Barta's bound for the XY model on a 14-site fragment of the square lattice

For 14 spins 1/2, H = Σ (SᵢˣSⱼˣ + SᵢʸSⱼʸ) over 19 bonds: 1–2, 1–3, 2–4, 3–4, 3–6, 4–5, 4–7, 5–8, 6–7, 6–10, 7–8, 7–11, 8–9, 8–12, 10–11, 10–13, 11–12, 11–14, 13–14. Bound the lowest energy E with total Sᶻ = 0, and the step from E to the lowest energy with Sᶻ = 1.

Bounds are rounded outwards (lower ones down, upper ones up) unless marked “about”, and the stars' minima are rounded down. Errors and the step's range come from the printed bounds.

Rotating the sublattice {1,4,6,8,11,13} by π about z (Marshall) makes every exchange element −1/2, so E ≥ min Hψ/ψ for any ψ > 0 on the 3432 configurations with 7 spins down. If a counts antiparallel bonds, ψ = 1 has Hψ/ψ = −0.5a. As a is at most 18 and averages 19×2×7×7/(14×13) = 133/13, −9 ≤ E ≤ −5.115.

Take ψ = tᵃ with t = 1.13. Exchanging an antiparallel bond's spins adds −½t^(the change in a) to the diagonal energy. The worst configuration at each a:
a | configurations | down spins of the worst | Hψ/ψ
18 | 2 | {1,4,6,8,9,11,13} | −½(4t⁻² + 2t⁻³ + 7t⁻⁴ + 3t⁻⁵ + 2t⁻⁶) ≥ −5.701
17 | 8 | {1,4,5,6,8,11,13} | −½(t⁻¹ + 4t⁻² + 3t⁻³ + 6t⁻⁴ + 2t⁻⁵ + t⁻⁶) ≥ −5.672
16 | 20 | {2,3,5,6,8,11,13} | −½(1 + 4t⁻¹ + 6t⁻² + t⁻³ + 3t⁻⁴ + t⁻⁵) ≥ −6.158
15 | 32 | {2,3,5,7,8,11,13} | −½(2t + 1 + 2t⁻¹ + 7t⁻² + t⁻³ + t⁻⁴ + t⁻⁵) ≥ −6.181
14 | 132 | {1,5,6,7,9,11,13} | −½(t² + 5 + 2t⁻¹ + 4t⁻² + 2t⁻³) ≥ −6.283
13 | 248 | {1,3,5,7,8,11,13} | −½(t² + 2t + 4 + 3t⁻¹ + 3t⁻²) ≥ −6.271
12 | 436 | {2,4,6,7,9,12,13} | −½(3t² + t + 5 + 2t⁻¹ + t⁻²) ≥ −6.257
11 | 586 | {2,3,4,9,10,11,12} | −½(5t² + 2t + 3 + t⁻¹) ≥ −6.265
10 | 726 | {1,3,5,8,10,12,13} | −½(t⁴ + 4t² + 3t + 2) ≥ −6.065
9 | 602 | {2,4,6,7,9,10,11} | −½(t⁴ + t³ + 5t² + 2t) ≥ −5.859
8 | 364 | {1,3,6,9,10,11,12} | −½(t⁵ + 2t³ + 4t² + t) ≥ −5.483
7 | 178 | {3…7,10,11} | −½(2t⁴ + 2t³ + 3t²) ≥ −4.989
6 | 68 | {2,4,5,7,8,11,12} | −½(2t⁵ + 2t³ + 2t²) ≥ −4.563
5 | 26 | {3…9} | −½(t⁶ + 3t⁴ + t³) ≥ −4.209
4 | 4 | {1…7} | −½(2t⁴ + 2t²) ≥ −2.908
So E ≥ −6.283. Raising t worsens the row a = 11, and lowering it a = 14. Numerically, those values of a hold 19% and 12% of the true state's weight.

For comparison, a star of d bonds with Sᶻ = m has its lowest level at −Δ/4 − ½√((d+1)²/4 + (Δ² − 1)m²) if |m| ≤ (d − 1)/2, where Δ = 0 is the zz coupling. Its polarized states, at Δd/4, lie higher. H is the sum of the stars of 2, 3 and 4 bonds around {1,4,6,8,11,13}, with the minima −½√(1.5² − 1×0.5²), −4/4 and −½√(2.5² − 1×0.5²), so E ≥ −2×0.708 − 1 − 3×1.225 = −6.091.

The eigenvector certifies −5.60870 ≤ E ≤ −5.60869. Barta's and Rayleigh's bounds, each optimized, with parameters counted after symmetry and errors relative to that upper end:
  tᵃ (1 parameter): −6.276 (12%) and −5.474 (2.4%)
  a factor per bond (11 parameters): −6.117 (9.1%) and −5.523 (1.5%)
  + pairs at distance 2 (27 parameters, 0.1 s): −5.804 (3.5%) and −5.597 (0.21%)
  + all pairs (42 parameters, 0.3 s): −5.709 (1.8%) and −5.6063 (0.043%)
Rayleigh's best t is about 1.177, and at its unrounded value Barta's bound is about −6.6.

With 6 spins down, such functions give [−5.632, −5.5009]. So by them alone the step lies between −5.632 + 5.6063 = −0.0257 and −5.5009 + 5.709 = 0.2081, which doesn't even show its sign. That sector's eigenvector certifies [−5.50499, −5.50498], and the two eigenvectors narrow the difference to [0.1037, 0.10372].